Second-order bounds on the quadrupole moment Θ_zz of CdH₂

CdH₂ is linear, in the order H–Cd–H along z. It has Cd–H = 1.68 Å. Ĥ is the Coulomb Hamiltonian of 4 electrons (18 more are frozen) in 21 orbitals: 3σg² 2σu² of Hartree–Fock (RHF) in def2-TZVP (whose core potential replaces a further 28 electrons, not counted in the labels), and the span of their 19 most occupied MP2 natural virtuals. Its rounded integrals define a finite-basis problem, not the continuum one. Energies are in Eh, with totals counted from E(RHF) = −167.988 Eh. The lowest Fock levels are 3σg −0.438, 2σu −0.386, 2πu 0.193, 4σg 0.203, 5σg 0.312 and 3σu 0.342. Percentages are uncertified weights of vectors in excitations i → a of the RHF determinant (only the largest are listed).

ψ is the lowest of 2419 ¹Ag states (in D₂h), and A is the quadrupole moment Θ_zz, ½Σq(3z² − r²) over all charges q, about the centre of nuclear charge (in ea₀²). Operators are projected on these states. Enclose ⟨A⟩ in ψ with a width quadratic in the error of the trial states φ: the normalized Møller–Plesset wavefunctions through a given order. A sharp floor under the second level may be used. Bounds are rounded outwards. Widths are taken from the printed bounds; other table entries, intermediate steps and diagnostics use unrounded values.

As exceptions, shares of the width and ratios quoted in the text come from the printed numbers. The bound s on the sine of φ's angle to ψ is rounded up.

The one-electron matrix of A has the rounded eigenvalues −19.76, −17.96, …, 2.47, 4.82, and the nuclei and frozen electrons add 18.60. Filling the unrounded ones from either end with 2 pairs gives A₋ = −56.9 ≤ A ≤ A₊ = 33.2. The second ¹Ag level (75% 3σg → 4σg), rounded down, is β = 0.315. A verified Cholesky factorization of Ĥ − β plus a rank-one term proves that only ψ lies below it (this step needs the whole matrix, and is not timed below). Let E and a be the means in φ, r = (Ĥ − E)φ, σ = ‖r‖ and f = (A − a)φ. By Temple and Eckart, the sine of φ's angle to ψ is at most s = σ/√(σ² + (β − E)²).

For x ⊥ φ, subtracting [Ĥ, |x⟩⟨φ| − |φ⟩⟨x|] from A leaves ⟨A⟩ unchanged since ψ is an eigenstate (the hypervirial theorem). In φ, the mean becomes a′ = a − 2⟨r, x⟩ and the spread ρ = ‖f − Kx‖, where K is Ĥ − E projected off φ. Splitting ψ along and across φ then puts ⟨A⟩ between a′ ∓ 2sρ + s²(A∓ − a′ ∓ 2σ‖x‖), and solving Kx ≈ f removes the term linear in s.

Order 3 has E = −0.0551 and σ = 0.01406, so s = 0.01406/√(0.01406² + 0.3701²) ≈ 0.0380. It has a = −6.989, ‖f‖ = 12.01 and ⟨r, f⟩ = −0.0177. On f, K has mean 0.59105 and root mean square 0.67878, so the best multiple is x = (0.59105/0.67878²) f = 1.28 f, with ρ = 12.01×√(1 − (0.59105/0.67878)²) ≈ 5.91. With x minimizing ρ among m vectors f, Kf, …:
m | ms | ρ | ‖x‖ | a′ | 2sρ | lower | upper
0 | – | 12.0 | 0 | −6.989 | 0.912 | −8.0 | −6.0
1 | 19 | 5.91 | 15.4 | −6.944 | 0.449 | −7.5 | −6.4
2 | 41 | 3.00 | 21.3 | −6.913 | 0.228 | −7.22 | −6.62
4 | 67 | 1.38 | 23.8 | −6.885 | 0.105 | −7.07 | −6.72
8 | 110 | 0.244 | 25.1 | −6.859 | 0.0185 | −6.96 | −6.78
16 | 180 | 0.00729 | 25.2 | −6.856 | 0.000553 | −6.93 | −6.79
32 | 340 | 2.78×10⁻⁶ | 25.2 | −6.856 | 2.11×10⁻⁷ | −6.93 | −6.79

At m = 16 the bounds are −6.856 − 0.000553 − 0.00144×(50.04 + 0.71) and −6.856 + 0.000553 + 0.00144×(40.06 + 0.71). The two terms in ρ are then 0.79% of the width, against 91% at m = 0. The last x is 68% 3σg → 4σg, 16% 2σu → 4σu and 8.7% 2σu → 3σu, and its largest contributions to a′ − a are 0.075 (3σg → 4σg), 0.020 (2σu² → 4σg²) and −0.016 (2σu → 4σu).

Diagonalization gives −6.8550, from which these errors are counted. Each row uses the first m within 15% of its best width, and the last column divides its width by 0.405, the distance from RHF's −7.260 to the uncertified true −6.855 (A₋ or A₊ marks a bound no better than that):
φ | dimension | σ | s | error of a | of the last a′ | width at m = 0 | m used | lower | upper | relative width
RHF | 1 | 0.324 | 0.718 | −0.40 | 0.012 | 85 | 2 | −48 | 28 | 190
order 1 | 163 | 0.0828 | 0.222 | −0.36 | −0.0077 | 17 | 8 | −9.7 | −4.5 | 13
order 2 | 2419 | 0.0321 | 0.0866 | −0.23 | −0.0032 | 5.0 | 8 | −7.31 | −6.50 | 2.0
order 3 | 2419 | 0.0141 | 0.0380 | −0.13 | −0.0011 | 2.0 | 16 | −6.93 | −6.79 | 0.35
order 4 | 2419 | 0.00671 | 0.0182 | −0.075 | −0.00039 | 0.91 | 16 | −6.873 | −6.841 | 0.079
order 6 | 2419 | 0.00181 | 0.00489 | −0.022 | −4.3×10⁻⁵ | 0.25 | 16 | −6.8563 | −6.8539 | 0.0059

From order 1 to order 6, s falls 45-fold, the plain width 68-fold and the corrected one 2200-fold. The RHF value, −7.25982, is first excluded by order 3, and order 6 proves that correlation in this space raises ⟨A⟩ by 0.4035 to 0.4060 ea₀². ⟨A⟩ is negative, as order 1 is the first to prove. Of the uncertified shift, 0.405, changes of occupation (chiefly 3σg −0.038, 2σu −0.048, 2πu +0.017, 4σg +0.028 and 4σu +0.009) supply 0.095. The other 0.310 is off-diagonal, A_pq times the density matrix, with its largest terms from 3σg–4σg (2×6.45×0.0271 ≈ 0.35), 2σu–4σu (2×5.45×(−0.0151) ≈ −0.16) and 4σg–5σg (2×5.19×0.00974 ≈ 0.10).

Changing Cd–H from 1.68 Å, with new orbitals, order 6 gives:
Cd–H | RHF | range | s | m | ρ | a′ | lower | upper
1.50 Å | −6.34 | [−53.6, 26.2] | 0.0028 | 16 | 0.0032 | −6.04720 | −6.04757 | −6.04694
2.00 Å | −9.34 | [−60, 42] | 0.014 | 16 | 0.020 | −8.534 | −8.544 | −8.524
2.30 Å | −11.63 | [−70, 50] | 0.041 | 16 | 0.083 | −9.60 | −9.71 | −9.50
2.70 Å | −14.77 | [−86, 65] | 0.17 | 16 | 0.33 | −8.2 | −10.7 | −5.9

So ⟨A⟩ falls at each step up to 2.30 Å.